Free fermions in disguise: an open chain of eight spins with multi-spin terms

Each site has a spin ½ with Pauli matrices X, Y, Z, and a string is a product of these. Enclose the lowest eigenvalue E₀ of
  (a) H = −X₁ − 2Z₁X₂ − Z₂X₃ − 2Z₂Z₃X₄ − 2Z₄X₅ − 2Z₄Z₅X₆ − 2Z₆X₇ − Z₇X₈
  (b) H = −X₁ − Z₁X₂ − 2Z₂X₃ − Z₂Z₃X₄ − Z₄X₅ − 2Z₄Z₅X₆ − Z₆X₇ − 2Z₇X₈
  (c) H = −2X₁ − 2Z₁X₂ − 2Z₂X₃ − Z₂Z₃X₄ − 2Z₄X₅ − 2Z₄Z₅X₆ − 2Z₆X₇ − Z₇X₈

Bounds, including intermediate ones, are rounded outwards (lower ones down, upper ones up). Percentages come from the rounded numbers as printed.

(a) A sum Σ aP of mutually anticommuting strings squares to Σ a², so it is at least −√(Σ a²). Splitting the terms into such groups,
  −2Z₁X₂ − Z₂X₃ ≥ −√(4 + 1) = −√5
  −2Z₂Z₃X₄ − 2Z₄X₅ − 2Z₄Z₅X₆ ≥ −√(4 + 4 + 4) = −2√3
  −2Z₆X₇ − Z₇X₈ ≥ −√(4 + 1) = −√5
  −X₁ ≥ −1
and E₀ ≥ −1 − 2√3 − 2√5 ≥ −8.9363.

Among earlier terms, the j-th anticommutes with just those from number k on, where k = 1, 2, 2, 4, 4, 6, 7 for j = 2 to 8. As k never falls, the anticommutation graph is a unit interval graph, with no claw and no chordless cycle beyond triangles. By the theorem of Fendley and of Elman, Chapman and Flammia, the levels are then all the sums Σ ±ε, where the 1/ε² are the roots of Q(u), the sum over commuting subsets of terms of Π(−u·coefficient²). Let Qⱼ be Q for the first j terms. A subset either omits the j-th term or omits its neighbours. From Q₀ = 1,
  Q₁ = Q₀ − uQ₀ = 1 − u
  Q₂ = Q₁ − 4uQ₀ = 1 − 5u
  Q₃ = Q₂ − uQ₁ = 1 − 6u + u²
  Q₄ = Q₃ − 4uQ₁ = 1 − 10u + 5u²
  Q₅ = Q₄ − 4uQ₃ = 1 − 14u + 29u² − 4u³
  Q₆ = Q₅ − 4uQ₃ = 1 − 18u + 53u² − 8u³
  Q₇ = Q₆ − 4uQ₅ = 1 − 22u + 109u² − 124u³ + 16u⁴
  Q₈ = Q₇ − uQ₆ = 1 − 23u + 127u² − 177u³ + 24u⁴
So x = ε² is a root of x⁴ − 23x³ + 127x² − 177x + 24:
  0.38 < ε < 0.39, where it goes from about 1.0 to −0.064
  1.37 < ε < 1.38, where it goes from about −0.48 to 1.8
  2.32 < ε < 2.33, where it goes from about 3.4 to −5.3
  3.94 < ε < 3.95, where it goes from about −87 to 81

Hence E₀ ≥ −0.39 − 1.38 − 2.33 − 3.95 = −8.05 and E₀ ≤ −8.010, with a gap of at least 0.76 to the next distinct level. Numerically (uncertified) E₀ ≈ −8.0307, so the first bound was 11% too low.

(b) Grouping the terms,
  −Z₁X₂ − 2Z₂X₃ ≥ −√(1 + 4) = −√5
  −Z₂Z₃X₄ − Z₄X₅ − 2Z₄Z₅X₆ ≥ −√(1 + 1 + 4) = −√6
  −Z₆X₇ − 2Z₇X₈ ≥ −√(1 + 4) = −√5
  −X₁ ≥ −1
and E₀ ≥ −1 − 2√5 − √6 ≥ −7.9217.

From Q₀ = 1,
  Q₁ = Q₀ − uQ₀ = 1 − u
  Q₂ = Q₁ − uQ₀ = 1 − 2u
  Q₃ = Q₂ − 4uQ₁ = 1 − 6u + 4u²
  Q₄ = Q₃ − uQ₁ = 1 − 7u + 5u²
  Q₅ = Q₄ − uQ₃ = 1 − 8u + 11u² − 4u³
  Q₆ = Q₅ − 4uQ₃ = 1 − 12u + 35u² − 20u³
  Q₇ = Q₆ − uQ₅ = 1 − 13u + 43u² − 31u³ + 4u⁴
  Q₈ = Q₇ − 4uQ₆ = 1 − 17u + 91u² − 171u³ + 84u⁴
So x = ε² is a root of x⁴ − 17x³ + 91x² − 171x + 84:
  0.86 < ε < 0.87, where it goes from about 0.73 to −0.34
  1.59 < ε < 1.6, where it goes from about −0.53 to 0.35
  2.25 < ε < 2.26, where it goes from about 1.7 to −0.032
  2.93 < ε < 2.94, where it goes from about −1.6 to 8.3

Hence E₀ ≥ −0.87 − 1.6 − 2.26 − 2.94 = −7.67 and E₀ ≤ −7.630, with a gap of at least 1.72 to the next distinct level. Numerically E₀ ≈ −7.6543, so the first bound was 3.5% too low.

(c) Grouping the terms,
  −2Z₁X₂ − 2Z₂X₃ ≥ −√(4 + 4) = −2√2
  −Z₂Z₃X₄ − 2Z₄X₅ − 2Z₄Z₅X₆ ≥ −√(1 + 4 + 4) = −3
  −2Z₆X₇ − Z₇X₈ ≥ −√(4 + 1) = −√5
  −2X₁ ≥ −2
and E₀ ≥ −5 − 2√2 − √5 ≥ −10.0645.

From Q₀ = 1,
  Q₁ = Q₀ − 4uQ₀ = 1 − 4u
  Q₂ = Q₁ − 4uQ₀ = 1 − 8u
  Q₃ = Q₂ − 4uQ₁ = 1 − 12u + 16u²
  Q₄ = Q₃ − uQ₁ = 1 − 13u + 20u²
  Q₅ = Q₄ − 4uQ₃ = 1 − 17u + 68u² − 64u³
  Q₆ = Q₅ − 4uQ₃ = 1 − 21u + 116u² − 128u³
  Q₇ = Q₆ − 4uQ₅ = 1 − 25u + 184u² − 400u³ + 256u⁴
  Q₈ = Q₇ − uQ₆ = 1 − 26u + 205u² − 516u³ + 384u⁴
So x = ε² is a root of x⁴ − 26x³ + 205x² − 516x + 384:
  1.16 < ε < 1.17, where it goes from about 0.78 to −1.4
  1.54 < ε < 1.55, where it goes from about −1.9 to 0.34
  2.96 < ε < 2.97, where it goes from about 5.6 to −7.6
  3.66 < ε < 3.67, where it goes from about −40 to 4.7

Hence E₀ ≥ −1.17 − 1.55 − 2.97 − 3.67 = −9.36 and E₀ ≤ −9.320, with a gap of at least 2.32 to the next distinct level. Numerically E₀ ≈ −9.3453, so the first bound was 7.7% too low.